Ground-state bootstrap of a Kerr oscillator with two- and four-photon driving

A bosonic mode a has, with no cut-off on the number of quanta,
  H = a†²a² − a†a − (a†² + a²) + 0.25(a†⁴ + a⁴).
Bound its lowest eigenvalue E₀ on both sides.

Bounds, including derived ones, are rounded outwards (lower ones down, upper ones up). Widths, growth factors and percentages come from the printed numbers, and keep two significant digits.

Means are taken in a ground state, averaged over a → −a and complex conjugation, so they are real. The equation of motion is
  [a, H] = a†³ + 2a†a² − 2a† − a
For y(m, n) = ⟨a†ᵐaⁿ⟩, stationarity is the recursion
  −n y(m + 3, n − 1) + 2(m − n) y(m + 1, n + 1) + m y(m − 1, n + 3) − 1.5n(n − 1) y(m + 2, n − 2) + 2n y(m + 1, n − 1) + (m − n)(m + n − 2) y(m, n) − 2m y(m − 1, n + 1) + 1.5m(m − 1) y(m − 2, n + 2) − n(n − 2)(n − 1) y(m + 1, n − 3) + n(n − 1) y(m, n − 2) − m(m − 1) y(m − 2, n) + m(m − 2)(m − 1) y(m − 3, n + 1) − 0.25n(n − 3)(n − 2)(n − 1) y(m, n − 4) + 0.25m(m − 3)(m − 2)(m − 1) y(m − 4, n) = 0
Some of its first cases, as ⟨[O, H]⟩ = 0, are
  O = a²: 6⟨a†a³⟩ + 3⟨a²⟩ − 4⟨a†a⟩ − 2 = 0
  O = a†a³: −⟨a⁶⟩ + 7⟨a†²a⁴⟩ + 2⟨a⁴⟩ + 13⟨a†a³⟩ − 6⟨a†²a²⟩ + 6⟨a²⟩ − 6⟨a†a⟩ = 0
  O = a⁴: 8⟨a†a⁵⟩ + 4⟨a†³a³⟩ + 8⟨a⁴⟩ − 8⟨a†a³⟩ + 18⟨a†²a²⟩ − 12⟨a²⟩ + 24⟨a†a⟩ + 6 = 0
  O = a†a⁵: −⟨a⁸⟩ + 8⟨a†²a⁶⟩ + 5⟨a†⁴a⁴⟩ + 2⟨a⁶⟩ + 16⟨a†a⁵⟩ − 10⟨a†²a⁴⟩ + 30⟨a†³a³⟩ − 20⟨a†a³⟩ + 60⟨a†²a²⟩ + 30⟨a†a⟩ = 0
No operator lowers the ground energy, so ⟨O†[H, O]⟩ ≥ 0:
  O = a: −⟨a⁴⟩ − 2⟨a†²a²⟩ + 2⟨a²⟩ + ⟨a†a⟩ ≥ 0
  O = a†: ⟨a⁴⟩ + 2⟨a†²a²⟩ − 2⟨a²⟩ + 3⟨a†a⟩ − 1 ≥ 0
  O = a†a: −4⟨a⁴⟩ + 4⟨a²⟩ ≥ 0
  O = a²: −2⟨a†a⁵⟩ − 4⟨a†³a³⟩ − 3⟨a⁴⟩ + 4⟨a†a³⟩ + 2⟨a²⟩ ≥ 0
  O = a†²: 2⟨a†a⁵⟩ + 4⟨a†³a³⟩ + 7⟨a⁴⟩ − 4⟨a†a³⟩ + 24⟨a†²a²⟩ − 10⟨a²⟩ + 24⟨a†a⟩ ≥ 0

A product of two consecutive integers is nonnegative, so it may be subtracted:
  H − 0.0061(a†a − 1)(a†a − 2) − 0.38(a†a − 2)(a†a − 3) = 0.25(a†⁴ + a⁴) + 0.6139a†²a² − (a†² + a²) + 0.5322a†a − 2.2922
This equals −3.5 + v†Gv, where the positive pivots of G's Gaussian elimination show that it is a sum of squares:
  v = (a², a†², 1), G = [0.48085, 0.25, −0.66; 0.25, 0.13305, −0.34; −0.66, −0.34, 0.9417], pivots ≈ 0.48, 0.0031, 0.033
So E₀ ≥ −3.5. With squares only, the optimum has ⟨(a†a − 2)(a†a − 3)⟩ = −0.16, which no whole number of quanta allows. Imposing (a†a − 1)(a†a − 2) ≥ 0 and (a†a − 2)(a†a − 3) ≥ 0, chosen near the mean number of quanta that diagonalization gives, closes 5.8% of its distance from the best upper bound found below.

By themselves, squares O†O with O above degree 2 add nothing, since their leading terms can't cancel. They count in the rows that impose both ⟨O†O⟩ ≥ 0 and ⟨O†[H, O]⟩ ≥ 0, which do not use the products. The table has the least and greatest ⟨H⟩ that the constraints allow, for all O up to a degree, from exactly checked semidefinite duals. The width between them is relative to 1.08, the best upper bound's gain over the best coherent state, whose energy is about −1.5.

constraints | free moments | lower | upper | width | seconds
squares only | 5 | −3.439 | none | — | 0.01
squares and such products | 5 | −3.389 | none | — | 0.02
both, degree 2 | 6 | −3.439 | −0.524 | 2.7 | 0.02
both, degree 3 | 8 | −3.239 | −1.620 | 1.5 | 0.04
both, degree 4 | 10 | −2.57827 | −2.181 | 0.37 | 0.05
both, degree 5 | 12 | −2.57751644 | −2.552 | 0.024 | 0.08
both, degree 6 | 14 | −2.57751567 | −2.5775112 | 4.1×10⁻⁶ | 0.1
both, degree 7 | 16 | −2.57751567 | −2.57751566 | 9.3×10⁻⁹ | 0.3

A trial state with 70 oscillator states gives E₀ ≤ −2.57751566. With constraints left out at degree 6, each bound's distance from the opposite end of the best interval, [−2.57751567, −2.57751566], grows by the factor in brackets:

restriction | lower | upper
O above degree 2 only annihilates | −3.236 (×6.6×10⁷) | −0.702 (×4.2×10⁵)
O above degree 2 has at most one creation operator | −2.947 (×3.7×10⁷) | −1.232 (×3.0×10⁵)
⟨O†[H, O]⟩ ≥ 0 only to degree 5, stationarity kept | −2.57751567 (×1.0) | −2.5775112 (×1.0)
⟨O†O⟩ only to degree 5 | −2.57751593 (×27) | −2.5702 (×1600)

With ⟨H⟩ at most the trial state's energy, the constraints bound other means, beside uncertified values.

mean of | certified at degree 6 | an optimum with squares only
a†a | [1.60062, 1.60063] | 2.61
a†²a² | [2.27092, 2.27093] | 4.30
a†² + a² | [1.93586, 1.93587] | 1.68

The best coherent state, rounded to a = 1, gives E₀ ≤ −1.500. On the Fock states |1⟩, |3⟩, |5⟩, |7⟩, |11⟩,
  H = [−1, −√6, 0.5√30, 0, 0; −√6, 3, −2√5, 0.5√210, 0; 0.5√30, −2√5, 15, −√42, 0; 0, 0.5√210, −√42, 35, 3√55; 0, 0, 0, 3√55, 99],
and the vector (1, 0.57, −0.06, −0.14, 0.03) gives E₀ ≤ −2.567. The ratio ⟨a†²a²⟩/⟨a†a⟩² is in [0.8863, 0.8864], so the number distribution is narrower than Poisson's.